Weighted clusters for the spin-1/2 Heisenberg model in a field on the stacked martini lattice, J = (1, 1, 1, 1), h = 2.5

Spins 1/2 sit on the infinite stacked martini lattice (identical layers directly above each other). Its 3D cell has four sites (A1 to A3, B), and B(0,−1,0) is B shifted by (0,−1,0) cells. Each cell's ten bonds form four symmetry classes:
class 1, J₁ = 1: A1–A2, A1–A3, A2–A3 (in a layer, making triangles)
class 2, J₂ = 1: A1–B(0,−1,0), A2–B(−1,0,0), A3–B (in a layer, making three-arm stars)
class 3, J₃ = 1: A1–A1(0,0,1), A2–A2(0,0,1), A3–A3(0,0,1) (between layers, making chains)
class 4, J₄ = 1: B–B(0,0,1) (between layers, making chains)
H = Σ J Sᵢ·Sⱼ − h Σ Sᶻᵢ counts each bond once, with h = 2.5 and ħ = 1. Bound the ground-state energy per site, e.

Bounds are rounded outwards (lower ones down, upper ones up). Unless stated otherwise, gaps and percentages come from the printed numbers.

Let c₁, c₂, c₃, c₄ be the means of ⟨S·S⟩ over each class and m(A), m(B) those of ⟨Sᶻ⟩ over each letter's sites. Then e = 0.75 c₁ + 0.75 c₂ + 0.75 c₃ + 0.25 c₄ − 1.875 m(A) − 0.625 m(B). Let each bond take the field 0.5 |J| from an A site and 0.5 |J| from a B site. One bond splits by its total Sᶻ, with levels −0.75, 0.25, −0.25, 0.75. Term by term, e ≥ −(5/2) × 0.75 = −1.8750.

Any state bounds e from above. These repeat a unit along the given cell vectors, perhaps with commuting or disjoint gates on top, so that interval arithmetic can evaluate them on the infinite lattice.
optimized unit | repeated by | e ≤
16 unentangled spins | (1,0,1) (1,−2,0) (0,0,2) | −0.8627
16 spins with 40 commuting gates exp(−iθSᶻSᶻ), one a bond, in local axes | (1,0,1) (1,−2,0) (0,0,2) | −0.9305
one 16-site cluster | (1,0,1) (1,−1,−1) (0,1,−2) | −0.9097
one 16-site cluster joined by four 4-site gates | (1,0,1) (1,−2,0) (0,0,2) | −0.9370

For Anderson's cluster bound, spread one cell's total couplings, 3 for c₁, 3 for c₂, 3 for c₃, 1 for c₄, −7.5 for m(A) and −2.5 for m(B), over the matching terms in a cluster, to make an operator W. Averaged over its symmetry copies, ⟨W⟩ = 4e in the ground state, so e ≥ λ/4 for its lowest eigenvalue λ. The weights can be tuned, and other terms added with weights that cancel over equivalent places, since neither changes that average. These are five of 28 clusters tried with tuned weights, each the best trade-off of bound and simplicity in its size range, except IV, picked as a weaker contrast:
I, a class-3 bond with five of its eight neighbours: A1, A1(0,0,1), B(0,−1,0), B(0,−1,1), A2, A2(0,0,1), A3
II, A1 with its five neighbours and three further sites: A1, A3, A2, B(0,−1,0), A1(0,0,1), A1(0,0,−1), A2(1,−1,0), B(0,−1,1), B(0,−1,−1)
III, A1 with its five neighbours and six further sites: A1, B(0,−1,0), A2, A3, A1(0,0,1), A1(0,0,−1), B(0,−1,1), B(0,−1,−1), A3(0,−1,0), A2(1,−1,0), A1(0,0,2), A1(0,0,−2)
IV, a square with six of its ten neighbours and two further sites: A1, A2, A2(0,0,1), A1(0,0,1), A3, A3(0,0,1), B, B(0,0,1), B(−1,0,0), B(0,−1,0), B(−1,0,1), B(0,−1,1)
V, A1 with its five neighbours and eight further sites: A1, B(0,−1,0), A2, A3, A1(0,0,1), A1(0,0,−1), B(0,−1,1), B(0,−1,−1), A3(0,−1,0), A2(1,−1,0), A2(0,0,1), A2(0,0,−1), A3(0,0,1), A3(0,0,−1)

The table has certified lower bounds on e, with the number of free weights in brackets. The gap is from a row's best bound to the best trial state's energy, relative to that energy's magnitude, 0.9370.
cluster | sites | bonds by class | equal weights | tuned weights | added pair terms | added three-site terms | gap | seconds
I | 7 | 4+2+2+1 | −1.2269 | −1.1027 (10) | −1.0872 (36) | −1.0820 (125) | 15% | 0.6
II | 9 | 3+4+2+2 | −1.2820 | −1.0429 (9) | −1.0298 (27) | −1.0254 (87) | 9.4% | 2
III | 12 | 3+5+4+2 | −1.2668 | −1.0241 (9) | −1.0051 (29) | −1.0000 (91) | 6.7% | 15
IV | 12 | 6+6+3+3 | −1.0665 | none free | none free | none free | 14% | 0.3
V | 14 | 9+5+6+2 | −1.1660 | −1.0148 (11) | −1.0009 (41) | not run | 6.8% | 10
On III, tuned weights close 74% of the gap from −1.2668, added pair terms 5.8% and added three-site terms 1.5%. The 9 sites of II beat the 12 of IV by 0.0411.

Number the sites of V from 1 to 14. Each row's terms share its weight evenly.
for | terms | equal weight | mean in a ground state of that W | tuned weight
c₁ | 1–3, 1–4 | 2/3 | −0.145 | 1.38
c₁ | 3–4 | 1/3 | −0.058 | 0.48
c₁ | 5–11, 5–13, 6–12, 6–14 | 4/3 | −0.185 | 0.84
c₁ | 11–13, 12–14 | 2/3 | 0.040 | 0.3
c₂ | 1–2 | 0.6 | −0.322 | 1.47
c₂ | 2–9, 2–10 | 1.2 | −0.324 | 0.96
c₂ | 5–7, 6–8 | 1.2 | −0.190 | 0.57
c₃ | 1–5, 1–6 | 1 | −0.284 | 2.37
c₃ | 3–11, 3–12, 4–13, 4–14 | 2 | −0.391 | 0.63
c₄ | 2–7, 2–8 | 1 | −0.318 | 1
m(A) | 1 | −15/22 | 0.266 | −2.95
m(A) | 3, 4 | −15/11 | −0.001 | −1.3
m(A) | 5, 6 | −15/11 | 0.049 | −1.94
m(A) | 9, 10 | −15/11 | 0.447 | −0.35
m(A) | 11, 12, 13, 14 | −30/11 | 0.291 | −0.96
m(B) | 2 | −5/6 | −0.216 | −1.85
m(B) | 7, 8 | −5/3 | 0.400 | −0.65
Equal weights let m(A) be −0.001 on site 3 but 0.447 on the equivalent site 9. Tuning gives these two terms the weights −0.65 and −0.18, and both means become 0.208 in a mixture of the tuned W's lowest states. For total Sᶻ = 1, 2, 3, 4, 5, W's lowest levels are −3.9941, −4.0590, −4.0591, −4.0201, −3.8966, and no other sector goes below the least of them. With these rounded weights, interval Cholesky factorization proves W ≥ −4.0592, so e ≥ −1.0148.

That optimum still tells apart operators that the lattice makes equivalent. Added terms equalize the sets (a), (b) and (c) in turn, each the best of up to four tried, using five of the 30 further free weights.
set | added terms | mean just before its turn | weight
(a) | SˣSˣ + SʸSʸ on 1–11, 1–12, 1–13, 1–14 | 0.086 | −0.48
(a) | SˣSˣ + SʸSʸ on 3–5, 3–6, 4–5, 4–6 | 0.103 | 0.93
(a) | SˣSˣ + SʸSʸ on 3–13, 3–14, 4–11, 4–12 | 0.059 | −0.45
(b) | SˣSˣ + SʸSʸ on 1–7, 1–8 | 0.172 | −0.34
(b) | SˣSˣ + SʸSʸ on 2–5, 2–6 | 0.184 | −0.08
(b) | SˣSˣ + SʸSʸ on 7–9, 7–10, 8–9, 8–10 | 0.223 | 0.42
(c) | SˣSˣ + SʸSʸ on 1–9, 1–10 | 0.151 | −0.19
(c) | SˣSˣ + SʸSʸ on 9–10 | 0.258 | 0.19
The 17 earlier weights are now 1.84, 0.19, 0.78, 0.19, 1.51, 1.18, 0.31, 2.61, 0.39, 1, −3.47, −1.03, −1.81, −0.41, −0.78, −2.01, −0.49. With this rounding, W ≥ −4.0259, so e ≥ −1.0065, a gain of 0.0083. With unrounded weights, the three steps bring 41%, 38% and 21% of the gain. The table's −1.0009 comes from a separate certificate, with all 41 free weights tuned to seven decimals.

The best lower bound is the table's entry for III with added three-site terms, whose certificate isn't printed. So −1.0000 ≤ e ≤ −0.9370, which is 0.0743 to 0.1373 below the unentangled state's −0.8627. Diagonalizing 16 sites with periods (1,0,1) (1,−1,−1) (0,1,−2) gives an uncertified −0.9609.
uncertified mean | optimum of cluster III | best trial state | difference × coefficient in e
c₁ | −0.1126 | −0.0654 | 0.0354
c₂ | −0.2152 | −0.1799 | 0.0265
c₃ | −0.2287 | −0.1795 | 0.0369
c₄ | −0.2433 | −0.2119 | 0.0079
m(A) | 0.2150 | 0.2349 | −0.0373
m(B) | 0.1898 | 0.1999 | −0.0063
The last column adds up to 0.0631, which differs from cluster III's gap of 0.0630 owing to rounding.

Retuning cluster III, without added terms, at other values of h gives these bounds, beside some of its uncertified means:
h | e ≥ | m(A) | m(B)
1 | −0.8156 | 0.09 | 0.06
1.5 | −0.8653 | 0.13 | 0.10
2 | −0.9343 | 0.17 | 0.14
3 | −1.1363 | 0.25 | 0.23
3.5 | −1.2750 | 0.32 | 0.29
4.5 | −1.6377 | 0.43 | 0.38
Used as a trial state at another h, the original ground state has energy e + (−0.75 m(A) − 0.25 m(B))(h − 2.5), which can't be below that row's bound. Since e ≤ −0.9370, h = 3.5 gives 0.75 m(A) + 0.25 m(B) ≤ (−1.2750 + 0.9370)/(−1) ≤ 0.338 and h = 1 gives 0.75 m(A) + 0.25 m(B) ≥ (−0.8156 + 0.9370)/1.5 ≥ 0.080.